Positive kernels for the spin-1 chain with Heisenberg couplings (1/3)^(r − 1)

Each site n ∈ ℤ has a spin Sₙ of length 1 (ħ = 1), and

H = Σₙ Σᵣ J(r) Sₙ·Sₙ₊ᵣ,

with J(r) = (1/3)^(r − 1) for every r ≥ 1. Bound the ground-state energy per site, e, with no cut-off on the range.

Bounds are rounded outwards (lower ones down, upper ones up), and each term of a lower bound, such as the self-energy, is rounded down. Gaps and percentages come from the printed numbers.

For a block of ℓ adjacent spins with total spin T, let Q(ℓ) = T² ≥ 0. Summed over positions, it holds each pair at distance r < ℓ with weight 2(ℓ − r), and each Sₙ² with weight ℓ. Since J = 1, 1/3, 1/9, 1/27, 1/81, 1/243, … is convex, the numbers a(ℓ) = [J(ℓ − 1) − 2J(ℓ) + J(ℓ + 1)]/2 are positive: a(4) = 2/81, a(5) = 2/243, a(6) = 2/729, a(7) = 2/2187, …. Per site, the sum of a(ℓ)Q(ℓ) over ℓ ≥ 4 is ½G(0) Sₙ² + Σᵣ G(r) Sₙ·Sₙ₊ᵣ, where G equals J for r ≥ 3 and continues inwards along a straight line, G(2) = 5/27, G(1) = 7/27 and G(0) = 1/3. G is called a positive kernel because this operator is nonnegative.

Taking that operator out of H leaves J − G = 20/27 at r = 1 and 4/27 at r = 2, and the self-energy −(1/6) Sₙ² = −1/3. Apart from that constant, this is the sum of the translates of

K = (10/27) (S₁·S₂ + S₂·S₃) + (4/27) S₁·S₃,

and so at least K's lowest level per site. The sectors of K begin at −8/9 for total spin 0 (1 multiplet), −26/27 ≈ −0.9630 for 1 (3), −2/9 for 2 (2) and 8/9 for 3 (1). So e ≥ −0.963 − 0.3334 = −1.2964.

A matrix-product state of bond dimension 24, with blocks of over 49 spins bounded piecewise by Cauchy–Schwarz, gives e ≤ −1.2137. It has ⟨Q(4)⟩ = 1.44, ⟨Q(5)⟩ = 1.60, ⟨Q(6)⟩ = 1.50, ⟨Q(7)⟩ = 1.57 and ⟨Q(12)⟩ = 1.54. Its Σ a(ℓ)⟨Q(ℓ)⟩ over 4 ≤ ℓ ≤ 49 is 0.0549, which is 66% of the gap from −1.2137 down to −1.2964.

Using only blocks with ℓ ≥ 6 gives G(0), …, G(4) ≈ 0.0535, 0.0453, 0.0370, 0.0288, 0.02058, so J − G ≈ 0.9547, 0.2963, 0.0823, 0.0165. Sharing each remaining term unevenly among its copies on five spins gives

K = 0.2 S₁·S₂ + 0.27735 S₂·S₃ + 0.27735 S₃·S₄ + 0.2 S₄·S₅ + 0.1 S₁·S₃ + 0.0963 S₂·S₄ + 0.1 S₃·S₅ + 0.04115 S₁·S₄ + 0.04115 S₂·S₅ + 0.0165 S₁·S₅.

The lowest sectors of K begin at −1.157 for total spin 0, −1.1792 for 1, −0.875 for 2 and −0.464 for 3. So e ≥ −1.1792 − 0.0535 (self-energy) − 0.0002 (rounding of the couplings) = −1.2329.

Below, couplings that fit in a cluster are bounded by minimizing over density matrices with equal left and right marginals. The longer ones are each set to their least value, −2 J(r), or absorbed in a kernel that equals J at those distances. It is the straight line, or an optimized one that may hold any squares of weighted sums of 25 adjacent spins. A gap is the distance to −1.2137 as a fraction of |e| ≈ 1.2137.

spins | ΣJ beyond the cluster | bond by bond | gap | straight line | gap | optimized | gap | its time
3 | 0.17 | −1.667 | 37% | −1.2963 | 6.8% | −1.27501 | 5.1% | 0.05 s
4 | 0.056 | −1.445 | 19% | −1.2963 | 6.8% | −1.27501 | 5.1% | 0.07 s
5 | 0.019 | −1.256 | 3.5% | −1.232 | 1.5% | −1.229 | 1.3% | 0.09 s
6 | 0.0062 | −1.248 | 2.8% | −1.232 | 1.5% | −1.229 | 1.3% | 0.2 s
7 | 0.0021 | −1.2211 | 0.61% | −1.2184 | 0.39% | −1.2182 | 0.37% | 3 s

Altogether −1.2182 ≤ e ≤ −1.2137. The lower bound comes from the table's optimized entry for seven spins, by a separate certificate that is not printed. On seven spins the optimized kernel leaves a gap of 0.0045, 1.6 times smaller than the 0.0074 from bounding far bonds one by one. The kernels there, and the uncertified means of Sₙ·Sₙ₊ᵣ, are:

r | J | straight-line G | optimized G | mean with the optimized G | in the trial state
0 | – | 0.0078 | 0.0088 | – | –
1 | 1.0 | 0.0069 | 0.0082 | −1.401 | −1.386
2 | 0.33 | 0.0059 | 0.0072 | 0.676 | 0.617
3 | 0.11 | 0.0050 | 0.0061 | −0.478 | −0.356
4 | 0.037 | 0.0041 | 0.0049 | 0.406 | 0.209
5 | 0.012 | 0.0032 | 0.0037 | −0.478 | −0.133
6 | 0.0041 | 0.0023 | 0.0025 | 0.676 | 0.084